Slicing a valley into transverse oscillators

A particle in two dimensions has H = −∇² + V with V = 4x² + (x² + 2)²(y − x²/2)² (ħ²/2m = 1). E₀ is its lowest energy. Bound E₀ from below by solving for y at fixed x, and from above by a trial state.

Bounds are rounded outwards (lower ones down, upper ones up). Gaps and percentages come from the rounded numbers as printed.

At fixed x the y oscillator has energy at least x² + 2. So E₀ is at least the lowest level of a particle on the line, for which now V = 5x² + 2. Its ground state is even, so work on x > 0. For real W(x), integrating ‖ψ′ + Wψ‖² by parts gives H = A†A + U, with A = d/dx + W and U = V + W′ − W² (W(0) = 0 leaves no boundary term). As A†A ≥ 0, E₀ ≥ inf U, and a number lies under U if the difference can be written with no negative term.

With W = ax, U = (5 − a²)x² + a + 2, and inf U is largest near a = 2.24. For W = 67x/30,
  W′ = 67/30 and W² = 4489x²/900
  U = 11x²/900 + 127/30
  U − 127/30 = 11x²/900 ≥ 0
so E₀ ≥ 127/30 > 4.233.

Upper bound, in the plane. Under ψ², let x and y − κx²/2 be independent Gaussians with variances α and β, and means 0. The Gaussian has ⟨H⟩ = 1/(4α) + 1/(4β) + ακ²/(4β) + 4α + β(3α² + 4α + 4) + (1 − κ)²(105α⁴/4 + 15α³ + 3α²), and α = 1/5, β = 1/4 and κ = 3/5 give E₀ ≤ 5/4 + 1 + 9/125 + 4/5 + 123/100 + 141/3125 = 13741/3125 < 4.398.

So 4.233 ≤ E₀ ≤ 4.398, a gap of 3.8% of the zero-point energy. Numerically (uncertified) E₀ ≈ 4.3554. On the same scale the lower bound misses it by 2.8%, and the upper by 0.98%. The problem on the line has its level near 4.2361, so slicing causes 97% of the best lower bound's miss.